Temple and Lehmann bounds for a spiked oscillator in the g wave

In the continuum in three dimensions, H = −∇² + V(r) (ħ = 1, mass ½), with V(r) = r² + 100/r^(3/2). Bound the lowest level E with ℓ = 4, using N-term polynomials in r times r⁵ e^(−1.5r) or in r² times r⁵ e^(−0.2r²) as reduced radial functions. Errors are relative to the kinetic energy.

Bounds are rounded outwards (lower ones down, upper ones up), and Temple's parameter ρ is rounded down. Errors and the gap come from the printed numbers.

Temple's bound, E ≥ ⟨H⟩ − σ²/(ρ − ⟨H⟩) with σ² = ⟨H²⟩ − ⟨H⟩², follows from (H − E)(H − ρ) ≥ 0. It needs a ρ above ⟨H⟩ and no higher than the rest of this sector's spectrum. Interval arithmetic shows V ≥ 23.986 + 0.273529r². That harmonic potential, a constant plus b²r² with b = 0.523, adds b(4n + 11) to that constant for n nodes. It therefore has its second level at 23.986 + 0.523·15 ≈ 31.8310, so take ρ = 31.8. For reference, node counting gives 31.04483 < E < 31.04484, with a kinetic energy near 2.55. The tables give the N-term Ritz upper bound, that state's variance and Temple bound, and Lehmann's lower bound. Brackets give errors from the middle of the node count's interval.

For u = r⁵ e^(−1.5r), Hu/u = 100/r^(3/2) + 15/r − 2.25 + r². ⟨1/r^(3/2)⟩ = 7293√3 √π/131072 ≈ 0.170817, ⟨1/r⟩ = 0.3 and ⟨r²⟩ = 44/3 ≈ 14.6667, so ⟨H⟩ ≈ 33.9984. The square is 10000/r³ + 3000/r^(5/2) + 225/r² − 450/r^(3/2) − 67.5/r + 5.0625 + 200√r + 30r − 4.5r² + r⁴, so ⟨H²⟩ ≈ 375.00 + 180.87 + 22.50 − 76.87 − 20.25 + 5.06 + 378.65 + 110.00 − 66.00 + 296.59 ≈ 1205.55 and σ² ≈ 49.66. As ⟨H⟩ isn't below ρ, there is no lower bound yet.
With u normalized and ru added, the matrices of 1, H and H² are S ≈ [[1, 3.66667], [3.66667, 14.6667]], H ≈ [[33.9984, 124.398], [124.398, 508.915]] and G ≈ [[1205.55, 4372.83], [4372.83, 18418.9]]. From the unrounded entries, Ritz's equation is λ² − 77.9796λ + 1495.24 ≈ 0.
N | Ritz | its σ² | its Temple bound | Lehmann
1 | 34.00 (116%) | 49.7 | none | none
2 | 34.00 (116%) | 48.5 | none | none
3 | 32.22 (46%) | 22.4 | none | none
4 | 31.7934273 (29%) | 19.5863124 | −2949 (117000%) | −2929 (116000%)
6 | 31.3751 (13%) | 10.56 | 6.5 (963%) | 16.8 (559%)
8 | 31.251 (8.1%) | 8.19 | 16.3 (578%) | 24.12 (272%)
At N = 8 (70 ms), the Ritz state's innermost 1% of probability carries 58% of σ², and its outermost 1% carries 31%.

For u = r⁵ e^(−0.2r²), Hu/u = 100/r^(3/2) + 4.4 + 0.84r². ⟨1/r^(3/2)⟩ ≈ 0.159381 and ⟨r²⟩ = 55/4 = 13.75, so ⟨H⟩ ≈ 31.8881. The square is 10000/r³ + 880/r^(3/2) + 19.36 + 168√r + 7.392r² + 0.7056r⁴, so ⟨H²⟩ ≈ 289.991 + 140.255 + 19.360 + 317.964 + 101.640 + 157.658 ≈ 1026.87 and σ² ≈ 10.02. As ⟨H⟩ isn't below ρ, there is no lower bound yet.
Adding r²u gives S ≈ [[1, 13.75], [13.75, 223.438]], H ≈ [[31.8881, 437.452], [437.452, 7277.94]] and G ≈ [[1026.87, 14008.5], [14008.5, 239386]]. From the unrounded entries, Ritz's equation is λ² − 69.0328λ + 1184.44 ≈ 0.
N | Ritz | its σ² | its Temple bound | Lehmann
1 | 31.89 (33%) | 10.0 | none | none
2 | 31.89 (33%) | 9.55 | none | none
3 | 31.3121 (10%) | 3.102 | 24.95 (239%) | 25.90 (202%)
4 | 31.102 (2.2%) | 1.17 | 29.42 (64%) | 29.90 (45%)
6 | 31.081 (1.4%) | 0.837 | 29.91 (45%) | 30.27 (30%)
8 | 31.0475 (0.10%) | 0.0822 | 30.93 (4.5%) | 30.969 (3.0%)
At N = 8 (70 ms), the Ritz state's innermost 1% of probability carries 7% of σ², and its outermost 1% carries 78%. The node count's ρ = 34.83 would take Lehmann's bound to 31.0375 (0.29%).

With ρ = 31.8, the tables give at best 30.969 ≤ E ≤ 31.0475, a gap of 3.1%.